Heat-bath dynamics of a solid-on-solid interface between two walls

Each site of an infinite chain has a height from 0 to 2. A configuration's weight has a factor 1/2 for each step of size 2 and 4 for each site of height 0. At rate 1 each site is redrawn given all the others. Bound the generator's gap Δ in equilibrium.

All bounds are rounded outwards (lower ones down, upper ones up). The percentage width comes from the printed bounds.

Minus the generator is H = Σhᵢ, with projectors hᵢ = 1 − (conditional average over site i). In each context, with a dot for that site, the odds of 0:1:2 are
16:4:1 in 0·0
8:2:1 in 0·1 1·0
4:2:1 in 0·2 2·0
4:1:1 in 1·1
2:1:1 in 1·2 2·1
1:1:1 in 2·2

Path coupling gives Δ ≥ κ if a one-site difference between two copies always heals faster, by κ, than it spreads. The difference heals at rate 1, and spreads at the total variation by which it shifts a neighbour's law. When the site beyond is 0, 1, 2, that is:
difference | either side | worst total
0/1 | 10/231, 5/66, 3/28 | 3/14
0/2 | 4/21, 5/22, 5/21 | 10/21
1/2 | 12/77, 1/6, 1/6 | 1/3
So κ = 1 − 10/21 = 11/21.

H² is H plus anticommutators, and only nearby ones can be negative. They obey {hᵢ,hⱼ} ≥ −c(hᵢ + hⱼ), with c the largest canonical correlation below 1 between the two sites, given the rest. The leading cases, one for each nonzero value:
context | joint weights | c²
0··0 | [[64,16,4], [16,4,2], [4,2,1]] | 0.0158
0··1 | [[32,8,4], [8,2,2], [2,1,1]] | 53361x² − 1358x + 2 = 0, x = 0.0239
0··2 | [[16,8,4], [4,2,2], [1,1,1]] | 33957x² − 1043x + 2 = 0, x = 0.0287
1··1 | [[16,4,2], [4,1,1], [2,1,1]] | 17424x² − 625x + 1 = 0, x = 0.0342
1··2 | [[8,4,2], [2,1,1], [1,1,1]] | 11088x² − 463x + 1 = 0, x = 0.0395
2··2 | [[4,2,1], [2,1,1], [1,1,1]] | 7056x² − 337x + 1 = 0, x = 0.0446
So c ≤ 0.212: H² ≥ (1 − 2c)H gives Δ ≥ 0.576.

The transfer matrix on 0, 1, 2 is [[8,2,1], [8,2,2], [4,2,2]]/2. From x³ − 6x² + 3x + 1 = 0 its top eigenvalue is 5.411, with left vector (1, 0.2660, 0.1736) and right (1, 1.064, 0.6946). Unrounded, these give P(00) = 0.527, P(01) = 0.140, P(02) = 0.046, P(10) = 0.140, P(11) = 0.037, P(12) = 0.024, P(20) = 0.046, P(21) = 0.024, P(22) = 0.016.

Upper bounds. A test function Σₓe^(ikx)uₓ gives Δ ≤ f/S, its Dirichlet form over its variance, per site. Below, [w] is 1 where the string w occurs and 0 elsewhere. For u = height at k = 0, f sums probability × rate × |change|² over one direction of each move that contributes: 0(1→0)0 0.0973 × 16/21 × 1; 0(1→0)1 0.0259 × 8/11 × 1; 0(1→0)2 0.0169 × 4/7 × 1; 0(2→0)0 0.0243 × 16/21 × 4; 0(2→0)1 0.0129 × 8/11 × 4; 0(2→0)2 0.00845 × 4/7 × 4; 0(2→1)0 0.0243 × 4/21 × 1; 0(2→1)1 0.0129 × 2/11 × 1; 0(2→1)2 0.00845 × 2/7 × 1; 1(1→0)0 0.0259 × 8/11 × 1; 1(1→0)1 0.00689 × 2/3 × 1; 1(1→0)2 0.00450 × 1/2 × 1; 1(2→0)0 0.0129 × 8/11 × 4; 1(2→0)1 0.00689 × 2/3 × 4; 1(2→0)2 0.00450 × 1/2 × 4; 1(2→1)0 0.0129 × 2/11 × 1; 1(2→1)1 0.00689 × 1/6 × 1; 1(2→1)2 0.00450 × 1/4 × 1; 2(1→0)0 0.0169 × 4/7 × 1; 2(1→0)1 0.00450 × 1/2 × 1; 2(1→0)2 0.00293 × 1/3 × 1; 2(2→0)0 0.00845 × 4/7 × 4; 2(2→0)1 0.00450 × 1/2 × 4; 2(2→0)2 0.00293 × 1/3 × 4; 2(2→1)0 0.00845 × 2/7 × 1; 2(2→1)1 0.00450 × 1/4 × 1; 2(2→1)2 0.00293 × 1/3 × 1. S is the Fourier sum of the covariances at all distances, and both come from unrounded values. The best few distinct bounds from each length of string, with k the best multiple of π/2 or π/3 for each u:
u | mean | covariance at distance 0, 1, … | k | S | f | Δ ≤
height | 0.374 | 0.406, 0.0586, 0.00893 | 0 | 0.544 | 0.388 | 0.714
[0] | 0.712 | 0.205, 0.0191, 0.00337 | 0 | 0.2509 | 0.1983 | 0.791
[2] | 0.0859 | 0.0785, 0.00850, 0.00142 | 0 | 0.0989 | 0.0756 | 0.765
[0] − [1] | 0.511 | 0.653, 0.0229, 0.00661 | 0 | 0.714 | 0.640 | 0.897
[00] | 0.527 | 0.249, 0.112, 0.0104 | 0 | 0.498 | 0.456 | 0.916
[01] | 0.140 | 0.120, −0.0196, −0.000490 | π | 0.159 | 0.192 | 1.21
[000] | 0.389 | 0.238, 0.136, 0.0612 | 0 | 0.646 | 0.668 | 1.04
[010] | 0.0973 | 0.0878, −0.00947, 0.00382 | π | 0.114 | 0.146 | 1.29
Optimizing u on 2, 3, 4, 5 sites (6, 18, 54, 162 parameters, 0.2 s) gives Δ ≤ 0.7045, 0.7037, 0.7037, 0.7037 at k = 0.

Lower bounds. Let εₘ be the least nonzero level of m consecutive terms with the worst fixed boundary. Terms more than 1 apart commute, so their products are ≥ 0, and ‖h‖ ≤ 1. Squaring the block and adding its translates, as Knabe did, then gives Δ ≥ (mεₘ − 1)/(m − 1). Gosset and Mozgunov's weights j(m + 1 − j) on the terms give (35/32)(ε₅ − 1/7) at m = 5. A semidefinite program also finds a γ for which H² − γH splits into positive m-term pieces and positive distant products, so Δ ≥ γ.
m | largest matrix | εₘ ≥ | that boundary | Knabe | Gosset–Mozgunov | unknowns in the program | γ | seconds
2 | 9 | 0.7888 | 2…2 | 0.5776 | 0.5776 | 27 | 0.672 | 0.05
3 | 27 | 0.7351 | 2…2 | 0.602 | 0.604 | 324 | 0.7013 | 0.1
4 | 81 | 0.7207 | 2…2 | 0.6276 | 0.619 | – | not run | 0.04
5 | 243 | 0.7151 | 2…2 | 0.643 | 0.625 | – | not run | 0.3

So 0.7013 ≤ Δ ≤ 0.7037, a width of 0.34% of the upper bound.